Frustrating spins 1/2 on an 11-site fragment of the triangular lattice

All 11 sites have spin s = 1/2. H = Σ J Sᵢ·Sⱼ over 14 bonds:
J = 1 on 1–4, 2–4, 3–6, 4–7, 4–8, 5–9, 6–7, 6–10, 8–9, 9–11
J = x on 1–2, 7–8, 7–10, 8–11
As x rises from 0, bound the first point x* at which the ground state's total spin changes.

Bounds are rounded outwards (lower ones down, upper ones up), and the intercepts and slopes of the states' lines are rounded up. Percentages come from the printed bounds.

Write H = A + xB. For x ≤ 0, Lieb–Mattis applies to the sublattices {1,2,3,5,7,8,10,11} and {4,6,9}, of spins 8×1/2 = 4 and 3×1/2 = 3/2, so S = 5/2. Let E be the lowest energy with S = 5/2, and F that of the other 5 sectors. Certified diagonalization (<0.1 s) gives, at x = 0:
S | multiplets | energy ≥ | slope ⟨B⟩ ≤
1/2 | 132 | −3.658 | 0.478
3/2 | 165 | −3.809 | 0.737
5/2 | 110 | −3.920 | 0.923
7/2 | 44 | −2.082 | 0.917
9/2 | 10 | −0.114 | 0.930
11/2 | 1 | 2.499 | 1.001

Split B into solvable pieces, with S(…) summing spins:
  0.5 S₇·S(8,10) ≥ −0.5×(1/2)×(1 + 1) = −0.5; likewise S₈·S(7,11)
  S₁·S₂ ≥ −(1/2)×(1/2 + 1) = −0.75
  0.5 S₇·S₁₀ ≥ −0.5×(1/2)×(1/2 + 1) = −0.375; likewise S₈·S₁₁
Pairs in several pieces get their full J: 2×0.5 = 1 on 7–8, 7–10 (and pairs equivalent by symmetry). So B ≥ −2×0.5 − 0.75 − 2×0.375 = −2.5. By Weyl, F ≥ −3.809 − 2.5x while E's state at x = 0 gives E ≤ −3.919 + 0.923x, so x* ≥ 0.11/3.423 ≥ 0.0321.

E and F are concave, so they lie above their chords and below their states' lines ⟨A⟩ + x⟨B⟩. The spin holds while one of E's lines is under F's chords, and has changed once one of F's lines is under E's chords. A coarse scan first finds the spin changed at x = 1, so start there.
x = 1: E ≥ −3.037 with line −3.827 + 0.792x, and F ≥ −4.205 (S = 1/2) with line −2.311 − 1.892x.
  −3.919 + 0.923x minus F's chord is −0.11 at 0 and 1.209 at 1, so x* ≥ 1×0.11/1.319 ≥ 0.083.
  −2.311 − 1.892x minus E's chord is 1.609 at 0 and −1.166 at 1, so x* ≤ 1×1.609/2.775 ≤ 0.58.
x = 0.3: E ≥ −3.645 with line −3.916 + 0.908x, and F ≥ −3.595 (S = 3/2) with line −3.8 + 0.689x.
  [0, 0.3] is safe: at worst, at 0.3, −3.643 < −3.595.
  −3.916 + 0.908x minus F's chord is −0.0486 at 0.3 and 1.197 at 1, so x* ≥ 0.3 + 0.7×0.0486/1.2456 ≥ 0.32.
x = 0.5: E ≥ −3.465 with line −3.911 + 0.893x, and F ≥ −3.463 (S = 3/2) with line −3.718 + 0.512x.
  [0.3, 0.5] is safe: at worst, at 0.5, −3.464 < −3.463.
  −3.911 + 0.893x minus F's chord is −0.0015 at 0.5 and 1.187 at 1, so x* ≥ 0.5 + 0.5×0.0015/1.1885 ≥ 0.5006.
  −3.718 + 0.512x minus E's chord is 0.003 at 0.5 and −0.169 at 1, so x* ≤ 0.5 + 0.5×0.003/0.172 ≤ 0.5088.
x = 0.515: E ≥ −3.4514 with line −3.9103 + 0.8913x, and F ≥ −3.4667 (S = 1/2) with line −3.0587 − 0.7919x.
  −3.9103 + 0.8913x minus F's chord is −0.00165 at 0.5 and 0.0154195 at 0.515, so x* ≥ 0.5 + 0.015×0.00165/0.0170695 ≥ 0.5014.
  −3.0587 − 0.7919x minus E's chord is 0.01035 at 0.5 and −0.0151285 at 0.515, so x* ≤ 0.5 + 0.015×0.01035/0.0254785 ≤ 0.5061.
x = 0.505: E ≥ −3.4603 with line −3.9108 + 0.8922x, and F ≥ −3.4605 (S = 1/2) with line −3.2621 − 0.3925x.
  −3.9108 + 0.8922x minus F's chord is −0.0017 at 0.5 and 0.000261 at 0.505, so x* ≥ 0.5 + 0.005×0.0017/0.001961 ≥ 0.5043.
  −3.2621 − 0.3925x minus E's chord is 0.00665 at 0.5 and −0.0000125 at 0.505, so x* ≤ 0.5 + 0.005×0.00665/0.0066625 ≤ 0.5050.

So 0.5043 ≤ x* ≤ 0.5050. The width is 0.14% of the lower end, and Weyl's bound reached 6.4% of that end. To first order in x, S = 1/2 would cross at (−3.658 + 3.92)/(0.923 − 0.478) ≈ 0.589. Classical spins start to cant near 0.500. Further diagonalization finds a ground state with S = 1/2 at x = 0.507, 1, 1.5, 2, 3, 5 and 10.